Choosing moments to bound the energy of a seven-site cluster with 11 bonds in the attractive Hubbard model

The seven sites have one orbital each, and the 11 bonds are 1–2–3–4–5, 1–3, 2–4, 2–5, 2–6, 2–7, 3–6 and 3–7. The Hamiltonian is H = −t Σ hᵢⱼ + U Σ nᵢ↑nᵢ↓, where hᵢⱼ = Σσ (c†ᵢσ cⱼσ + h.c.) hops along a bond. Here t = 1 and U = −6, so energies are in units of t.

E₀ is the lowest energy of this finite lattice model with eight electrons. Which of nine families of constraints raise a lower bound on it most?

Bounds are rounded outwards (lower ones down, upper ones up). Unless stated otherwise, gaps and percentages come from the printed numbers.

The one-electron levels are −3.599, −0.854, 0 (twice), 0.532, 1.546 and 2.376, so eight free electrons close a shell below a gap of 0.532, at a total of −8.91. With the interaction, the best determinant found gives E₀ ≤ −27.14593, and a Lanczos vector of spin 0 over 1225 determinants gives E₀ ≤ −27.82068. Their difference, 0.67475, serves as the correlation energy.

A ground state makes the matrix ⟨A†B⟩ positive semidefinite for A, B in any list of operators, and has ⟨A†(Σnᵢ − 8)⟩ = 0, so the least ⟨H⟩ under these conditions is a lower bound. The first list has 1, cᵢσ, nᵢ, nᵢ↑nᵢ↓, cᵢ↑cᵢ↓, the spins Sᵢ and their adjoints. Averaging over spin rotations and the six permutations of the sites that preserve H leaves 86 unknown moments, and the bound is −32.90632, which up to rounding is the free value plus U for four pairs. No state has the optimal moments found. They make site 4 empty, single and double with probabilities p₀ = 0.617, p₁ = 0.000 and p₂ = 0.383, for which Cauchy–Schwarz limits √(⟨h₂₄⟩² + ⟨h₃₄⟩² + ⟨h₄₅⟩²) to √(8p₁)(√p₀ + √p₂) = 0.00, yet they have √(0.923² + 0.128² + 1.693²) = 1.93.

At site 4 the equations of motion are
  [c₄↑, H] = −c₂↑ − c₃↑ − c₅↑ − 6n₄↓c₄↑,
  [n₄↓c₄↑, H] = −6n₄↓c₄↑ − (n₄↓c₂↑ − S⁻₄c₂↓ + c†₂↓c₄↑c₄↓) − (n₄↓c₃↑ − S⁻₄c₃↓ + c†₃↓c₄↑c₄↓) − (n₄↓c₅↑ − S⁻₄c₅↓ + c†₅↓c₄↑c₄↓).
They suggest some of these nine candidates, each taken together with adjoints, spin-rotated images and i ↔ j:
- Hubbard operators: nᵢ↓cᵢ↑ on the 7 sites
- spin-flip hops: c†ᵢ↑cⱼ↓ on the 11 bonds
- triplet pairs: cᵢ↑cⱼ↑ on the 11 bonds
- spin-dressed electrons: Sᶻᵢcⱼ↑ + S⁻ᵢcⱼ↓ on the 11 bonds
- pair-dressed holes: c†ⱼ↓cᵢ↑cᵢ↓ on the 11 bonds
- assisted hops: Σσ (nᵢ,−σ − ½)c†ᵢσ cⱼσ on the 11 bonds
- spin-dressed Hubbard operators: Sᶻᵢ(nⱼ↓ − ½)cⱼ↑ + S⁻ᵢ(nⱼ↑ − ½)cⱼ↓ on the 11 bonds
- distant hops: c†ᵢσ cₖσ′ on the 10 pairs i, k two bonds apart
- two-site density matrices: ρ ⪰ 0 on the 11 bonds

Each round tries every candidate left. The table gives the share of the remaining gap that it closes, and the best is kept. A row ends when its family is kept. We stop after six rounds. Figures for sets whose bounds aren't printed use unrounded values.

candidate | round 1 | round 2 | round 3 | round 4 | round 5 | round 6
Hubbard operators | 85%
spin-flip hops | 68% | 0.4% | 12% | 8% | 31%
triplet pairs | 0% | 0% | 0% | 8% | 6% | 5%
spin-dressed electrons | 57% | 24% | 43%
pair-dressed holes | 0% | 42%
assisted hops | 68% | 20% | 12% | 3% | 21% | 11%
spin-dressed Hubbard operators | 22% | 22% | 18% | 14% | 16% | 11%
distant hops | 17% | 0% | 21% | 14%
two-site density matrices | 50% | 16% | 10% | 0.2% | 1% | 0.4%

round | added | moments | largest block | seconds for the kept set | E₀ ≥ | gap/correlation energy
1 | Hubbard operators | 118 | 12 | 0.05 | −28.60892 | 117%
2 | pair-dressed holes | 276 | 30 | 0.1 | −28.27709 | 68%
3 | spin-dressed electrons | 479 | 48 | 0.2 | −28.07985 | 38%
4 | distant hops | 524 | 48 | 0.2 | −28.04242 | 33%
5 | spin-flip hops | 577 | 48 | 0.4 | −27.97266 | 23%
6 | spin-dressed Hubbard operators | 856 | 66 | 0.8 | −27.95523 | 20%

The pair-dressed holes work together with the Hubbard operators: they raise the bound by under 0.001 in round 1, but by 0.33183 in round 2. Once the Hubbard operators are in, the gain from assisted hops falls from 3.480 to 0.158. Leaving one family out of the final set multiplies its gap by 2.5 (Hubbard operators), 2.9 (pair-dressed holes), 1.49 (spin-dressed electrons), 1.58 (distant hops), 1.39 (spin-flip hops) and 1.13 (spin-dressed Hubbard operators).

Here are some uncertified moments of the optima found, beside the symmetry-averaged trial state's. Spin correlations are left out where the energy needn't fix them yet.

moment | round 1 | round 2 | round 6 | trial state
⟨n₁⟩ | 1.466 | 1.511 | 1.637 | 1.738
⟨n₂⟩ | 0.611 | 0.627 | 0.552 | 0.464
⟨n₃⟩ | 0.675 | 0.700 | 0.587 | 0.462
⟨n₄⟩ | 1.081 | 1.005 | 0.893 | 0.920
⟨n₅⟩ | 1.236 | 1.137 | 1.057 | 0.941
⟨n₁↑n₁↓⟩ | 0.699 | 0.715 | 0.776 | 0.824
⟨n₂↑n₂↓⟩ | 0.207 | 0.218 | 0.179 | 0.130
⟨n₃↑n₃↓⟩ | 0.250 | 0.266 | 0.210 | 0.144
⟨n₄↑n₄↓⟩ | 0.484 | 0.439 | 0.377 | 0.385
⟨n₅↑n₅↓⟩ | 0.571 | 0.513 | 0.471 | 0.407
⟨h₁₂⟩ | 0.582 | 0.557 | 0.524 | 0.533
⟨h₁₃⟩ | 0.638 | 0.615 | 0.603 | 0.610
⟨h₂₃⟩ | 0.633 | 0.591 | 0.591 | 0.592
⟨h₂₄⟩ | 0.598 | 0.585 | 0.606 | 0.617
⟨h₂₅⟩ | 0.677 | 0.657 | 0.596 | 0.553
⟨S₁·S₂⟩ | – | – | −0.022 | −0.024
⟨S₁·S₃⟩ | – | – | −0.027 | −0.029
⟨S₂·S₃⟩ | – | – | −0.024 | −0.027
⟨S₂·S₄⟩ | – | – | −0.027 | −0.030

The mean occupations per one-electron orbital, each rounded on its own, are:

level | round 1 | round 2 | round 6 | trial state
−3.599 | 1.914 | 1.886 | 1.815 | 1.787
−0.854 | 1.672 | 1.631 | 1.585 | 1.581
0.000 | 1.563 | 1.618 | 1.769 | 1.870
0.532 | 0.784 | 0.735 | 0.537 | 0.416
1.546 | 0.302 | 0.276 | 0.248 | 0.197
2.376 | 0.201 | 0.235 | 0.277 | 0.279

With the multipliers checked in interval arithmetic, the families kept give −27.95523 ≤ E₀ ≤ −27.82068. For other values of U, here is the bracket with the first list and Hubbard operators, and the share of it that one more family closes.

U | −8 | −2 | 1 | 2 | 4 | 8 | 16
E₀ ≤ | −35.051 | −14.587 | −6.362 | −4.394 | −1.309 | 3.622 | 12.181
E₀ ≥ | −35.927 | −14.821 | −6.607 | −4.981 | −2.365 | 2.180 | 10.584
spin-flip hops | 2% | 0.2% | 0% | 0% | 0% | 0% | 0%
triplet pairs | 0% | 0% | 0% | 0% | 0% | 0% | 0%
spin-dressed electrons | 20% | 57% | 82% | 65% | 64% | 68% | 71%
pair-dressed holes | 42% | 43% | 24% | 13% | 10% | 9% | 5%
assisted hops | 27% | 15% | 7% | 3% | 13% | 26% | 45%
spin-dressed Hubbard operators | 20% | 30% | 20% | 11% | 20% | 32% | 45%
distant hops | 0% | 0% | 3% | 5% | 5% | 2% | 1%
two-site density matrices | 19% | 18% | 6% | 6% | 14% | 27% | 46%